A four-state model of the C1–C2 π bond order in bromobenzene, bounded by hand

Bromobenzene, C₆H₅Br, is the planar ring C(Br)–CH–CH–CH–CH–CH, numbered 1 to 6 in that order, with Br7 on C1. The ring atoms lie on a circle in the yz plane, with z pointing from its centre to C1 and numbers increasing from +z towards +y, and outside bonds are radial. Its bonds, and their symmetric copies, are C1–C2 = 1.40, C2–C3 = 1.40, C3–C4 = 1.40, C1–Br7 = 1.91 and C–H = 1.09 Å. Take the Coulomb Hamiltonian Ĥ of 8 π electrons (68 more are frozen) in 7 orbitals: π₁² π₂² π₃² π₄² of Hartree–Fock (RHF) in cc-pVDZ, and the 3 virtual π combinations closest to the STO-3G space. A is the C1–C2 π bond order, ½(u†v + v†u) summed over spin, for their atomic p_x orbitals u and v, averaged over its C₂v images. Atomic orbitals are the valence STO-3G functions, projected on the active orbitals and Löwdin-orthogonalized.

Keep only the RHF determinant Φ and the normalized parts π₃² → π₆² of ĤΦ, π₂ → π₅ of AΦ and π₃ π₄ → π₅ π₆ of ĤΦ. In that order, rounding defines a finite model. With rows separated by semicolons, the energy above Φ's, in 0.01 Eh, is
H = [0, 8, 0, 9; 8, 66, 0, 0; 0, 0, 48, 1; 9, 0, 1, 75],
and A = 0.6561 + 0.01B, with
B = [0, 0, 6, 0; 0, 0, 0, 0; 6, 0, −16, 0; 0, 0, 0, −31].
Enclose ⟨B⟩ in the lowest eigenvector ψ of H, whose eigenvalue is E₀. Bounds are rounded outwards.

The bounds on s² and 2sΔ, and the second proof's energy U, are rounded up before they are used. Widths and the percentage come from the printed numbers.

Without its first row and column, H has Gershgorin discs that start at 66, 48 − 1 = 47 and 75 − 1 = 74. By interlacing, its second eigenvalue is at least β = 47. The discs of B give −31 ≤ B ≤ 6. A trial vector with mean energy U and variance σ² is within an angle of ψ whose sine s obeys s² ≤ σ²/(σ² + (β − U)²). If B has mean b and variance Δ² in it, splitting ψ along and across it gives b − 2sΔ − s²(b + 31) ≤ ⟨B⟩ ≤ b + 2sΔ + s²(6 − b).

Φ itself has U = b = 0, σ² = 8² + 9² = 145 and Δ² = 6² = 36. So s² ≤ 145/(145 + 47²) ≈ 0.0616, 2sΔ ≤ 2.98, and ⟨B⟩ lies in [−4.9, 3.4].

First-order perturbation theory gives (1, −8/66, 0/48, −9/75), and 20 times that rounds to v = (20, −2, 0, −2). Then v·v = 408, Hv = (−34, 28, −2, 30) and Bv = (0, 0, 120, 62), so U = −796/408 ≈ −1.95098, σ² = 2844/408 − U² ≈ 3.1643, b = −124/408 ≈ −0.304 and Δ² = 18244/408 − b² ≈ 44.62. So s² ≤ 3.1643/(3.1643 + 48.951²) ≈ 0.00132, 2sΔ ≤ 0.486, and ⟨B⟩ lies in [−0.9, 0.2].

Correcting each entry but the first by its residual over H_ii − U gives (20, −2 − 24.1/68, 2/50, −2 − 26.1/77), and 5 times that rounds to v = (100, −12, 0, −12). Then v·v = 10288, Hv = (−204, 8, −12, 0) and Bv = (0, 0, 600, 372), so U = −20496/10288 ≈ −1.9922240, σ² = 41824/10288 − U² ≈ 0.096363, b = −4464/10288 ≈ −0.434 and Δ² = 498384/10288 − b² ≈ 48.25. So s² ≤ 0.096363/(0.096363 + 48.992²) ≈ 4.02×10⁻⁵, 2sΔ ≤ 0.0881, and ⟨B⟩ lies in [−0.53, −0.34].

A second proof needs no gap. If H + λB − L is positive, its mean in ψ gives λ⟨B⟩ ≥ L − E₀ ≥ L − U, with U = −1.9922 from the last v. Each L is just under the lowest eigenvalue of H + λB, found numerically, at the best of 12 round λ of each sign. For λ = 0.05 and L = −2.0151 that matrix is [2.0151, 8, 0.3, 9; 8, 68.0151, 0, 0; 0.3, 0, 49.2151, 1; 9, 0, 1, 75.4651]. Eliminating from the last row up, exactly but shown rounded, leaves [0.94176, 8, 0.18074; 8, 68.0151, 0; 0.18074, 0, 49.20185], then [0.94109, 8; 8, 68.0151], and finally 0.94109 − 8²/68.0151 ≈ 0.0001. All pivots are positive, so ⟨B⟩ ≥ (−2.0151 + 1.9922)/0.05 = −0.458.

For λ = −0.05 and L = −1.9765 that matrix is [1.9765, 8, −0.3, 9; 8, 67.9765, 0, 0; −0.3, 0, 50.7765, 1; 9, 0, 1, 78.5265]. Eliminating from the last row up, exactly but shown rounded, leaves [0.945, 8, −0.41461; 8, 67.9765, 0; −0.41461, 0, 50.76377], then [0.94161, 8; 8, 67.9765], and finally 0.94161 − 8²/67.9765 ≈ 0.0001. All pivots are positive, so ⟨B⟩ ≤ (−1.9765 + 1.9922)/(−0.05) = −0.314.

The second proof's interval is 1.3 times narrower than the first proof's best. Together they put ⟨B⟩ in [−0.458, −0.34], and this model's ⟨A⟩ in [0.65152, 0.6527]. Diagonalization (uncertified) gives E₀ = −1.9936, a second eigenvalue of 48.0 against β = 47, and ⟨B⟩ = −0.385, of whose size the width is 31%. With all ¹A₁ states of these orbitals, ⟨A⟩ would be 0.619; the bounds cover neither the truncation nor the rounding.